Josephson array at offset charge 1/3 on the square lattice with diagonals: moment bootstrap

On the infinite square lattice with diagonals (both diagonals of every square are bonds), each site has a phase θ and an integer charge n = −i∂/∂θ. A site has 4 side bonds and 4 diagonal bonds. With ν = n − 1/3 and θ_ij = θ_i − θ_j,
H = ½ Σ ν_i² − 0.05 Σ_side cos θ_ij − 0.0125 Σ_diagonal cos θ_ij.
Bound the ground-state energy per site, e.

Bounds and proved ranges are rounded outwards (lower ends down, upper ends up). Gaps come from the rounded bounds.

A first lower bound is an uncertainty relation. Let C + iS = 0.05 Σ_side exp i(θ − θ_j) + 0.0125 Σ_diagonal exp i(θ − θ_j) around a site, so that C² + S² ≤ 1/16. For A = ν − i(0.9)S, A†A ≥ 0 reads ν² ≥ 0.9C − 0.81S². A site's energy is at least ½ν² − ½C ≥ 0.405C² − 0.05C − 0.0253125, so e ≥ −0.027. Using instead ν² ≥ 1/9 and C ≤ 1/4 gives −5/72.

Trial states give the upper bounds 1/18 from mean-field theory, which has n = 0; 0.05422 from a product of clusters of 4 sites. A pair gas starts from n = 0 everywhere, with energy 0.05556. Exciting a bond to the normalized first-order correction to its two sites costs Δ = 1, with matrix element τ = 0.03536 and 0.008839 on side and diagonal bonds. Let ψ be the square root of a distribution that excites disjoint bonds with weight y² each, y = 0.035 and 0.0087. As ψ ≥ 0 and no off-diagonal element of H is positive, other hops can be dropped, and a bond that is excited with probability w adds at most w(Δ − 2τ/y). The monomer–dimer recursion gives w ≥ 0.001213 and 0.00007491. With 2 and 2 bonds per site that adds at most −0.00263, so e ≤ 0.05293.

The bootstrap works with the moments of a large periodic lattice's ground state, which stays a ground state when averaged over the space group, complex conjugation and the global phase. Let 1 be a neighbour of site 0 across a side bond and 2 be a neighbour across a diagonal bond, with a prime for another such neighbour, and average over the choices. Products are Weyl-ordered. Then
e = ½⟨ν²⟩ − 0.1⟨cos(θ₀ − θ₁)⟩ − 0.025⟨cos(θ₀ − θ₂)⟩.
Minimizing this under constraints that the ground state obeys gives a lower bound. For any operators O, the matrix ⟨O†O′⟩ is positive (positivity), and ⟨[H, O]⟩ = 0 (stationarity). As no O can lower the energy, the matrix G(O, O′) = ½⟨O†[H, O′] + O′†[H, O]⟩ is positive too (stability). For example,
⟨[H, ν₀ exp i(θ₀ − θ₁)]⟩ = −0.025 − 0.075⟨cos(θ₁ − θ₁′)⟩ − 0.025⟨cos(θ₁ − θ₂)⟩ − ⟨ν₀ν₁ cos(θ₀ − θ₁)⟩ + ⟨ν₀² cos(θ₀ − θ₁)⟩ + 0.025⟨cos(2θ₀ − 2θ₁)⟩ + 0.075⟨cos(2θ₀ − θ₁ − θ₁′)⟩ + 0.025⟨cos(2θ₀ − θ₁ − θ₂)⟩ = 0
⟨[H, ν₀ exp i(θ₀ − θ₂)]⟩ = −0.00625 − 0.1⟨cos(θ₁ − θ₂)⟩ − 0.01875⟨cos(θ₂ − θ₂′)⟩ − ⟨ν₀ν₂ cos(θ₀ − θ₂)⟩ + ⟨ν₀² cos(θ₀ − θ₂)⟩ + 0.00625⟨cos(2θ₀ − 2θ₂)⟩ + 0.1⟨cos(2θ₀ − θ₁ − θ₂)⟩ + 0.01875⟨cos(2θ₀ − θ₂ − θ₂′)⟩ = 0
G(exp(iθ), exp(iθ)) = 1/2 + ⟨ν⟩
G(exp(−iθ), exp(−iθ)) = 1/2 − ⟨ν⟩
G(exp i(θ₀ − θ₁), exp i(θ₀ − θ₁)) = 1

The first rung is positivity for the operators 1, ν₀, and ν_j and exp ±iθ_0j for the 8 neighbours j of site 0. Later rungs add stationarity and stability, which grow with the moments in use, and these groups of operators (not counting any that the first rung has):
phases (25 operators): exp iθ within two steps
doubles (16 operators): exp 2iθ_ij on bonds at site 0
kicks (100 operators): exp iθ_i times 1, ν_i, ν_j or exp iθ_ij, and adjoints, on the same bonds
currents (32 operators): ν_i exp ±iθ_ij there
integers: ⟨O†N(N − 1)O′⟩ is positive for phase factors O, as N = n₀ or n₀ + n_j is a whole number
Each dual certificate is checked in interval arithmetic. Its residual is controlled by a priori bounds from ⟨ν²⟩ ≤ 0.37, which holds because e is at most the energy of n = 0.

Each row keeps the earlier constraints. Where there was a choice, the first column shows the gap that each candidate would leave, and the best was taken. Gaps to 0.05293 are relative to the best trial state's gain over the state n = 0, which is 1/18 − 0.05293 ≈ 0.00263.
gap if added | added | moments | largest matrix | e ≥ | gap | seconds (other candidates excluded)
– | first rung | 29 | 26 | −0.01156 | 2452% | 0.02
phases 2452%, doubles 2368%, kicks 2152%, currents 2153%, integers 587%, stationarity 2452%, stability 2452% | integers | 250 | 26 | 0.03749 | 587% | 0.09
phases 521%, doubles 568%, kicks 68%, currents 63%, stationarity 448%, stability 587% | currents | 264 | 58 | 0.05127 | 63% | 0.1
phases 56%, doubles 61%, kicks 56%, stationarity 55%, stability 63% | stationarity | 264 | 58 | 0.05149 | 55% | 0.2
phases 50%, doubles 46%, kicks 46%, stability 55% | kicks | 292 | 58 | 0.05172 | 46% | 0.3
phases 44%, doubles 43%, stability 46% | doubles | 318 | 74 | 0.05179 | 43% | 0.4
phases 42%, stability 43% | phases | 368 | 74 | 0.05182 | 42% | 0.5
– | stability | 460 | 74 | 0.05182 | 42% | 0.7
The last rung has 47 stationarity equations. Its gap is 2145% without integers, 54% without currents, 54% without stationarity, 44% without doubles, 43% without kicks, 43% without phases and still 42% without stability.

Some optimal moments of the first and last rungs follow. They are uncertified, and quantities at an optimum use their unrounded values. Extremizing a moment on the last rung, with the energy held below the best trial state's, proves a range for it. A dash marks a first-rung moment that isn't in e.
moment | first rung | last rung | proved range
⟨ν⟩ | – | −0.326 | −0.336 to −0.264
⟨ν²⟩ | 0.026 | 0.124 | 0.115 to 0.148
⟨cos(θ₀ − θ₁)⟩ | 0.20 | 0.09 | 0.04 to 0.18
⟨cos(θ₀ − θ₂)⟩ | 0.17 | 0.05 | 0.002 to 0.15
⟨ν₀ν₁⟩ | – | 0.103 | 0.063 to 0.113
⟨cos(2θ₀ − 2θ₁)⟩ | – | −0.002 | −0.016 to 0.015
The bounds leave open whether the mean charge ⟨n⟩ = ⟨ν⟩ + 1/3 is exactly 0. In all, 0.05182 ≤ e ≤ 0.05293. Fitted to the last rung's moments, the operator A ≈ ν₀ + 0.33 − 0.063i Σ_side sin θ_0j − 0.025i Σ_diagonal sin θ_0j + 0.0021i Σ_side sin 2θ_0j + 0.0018i Σ_diagonal sin 2θ_0j has ⟨A†A⟩ = 0.0037 before rounding, against 0.12 for its first term alone, so its square is a nearly tight constraint.

With integers, currents, stationarity, kicks and doubles added, at other Josephson couplings:
factor | e ≥ | trial state's e | ⟨ν⟩
1/4 | 0.055379 | 0.055390 | −0.33337 to −0.33324
1/2 | 0.054800 | 0.054894 | −0.3336 to −0.3321
2 | 0.013 | 0.033 | −0.33 to 0.13
4 | −0.107 | −0.071 | −0.30 to 0.26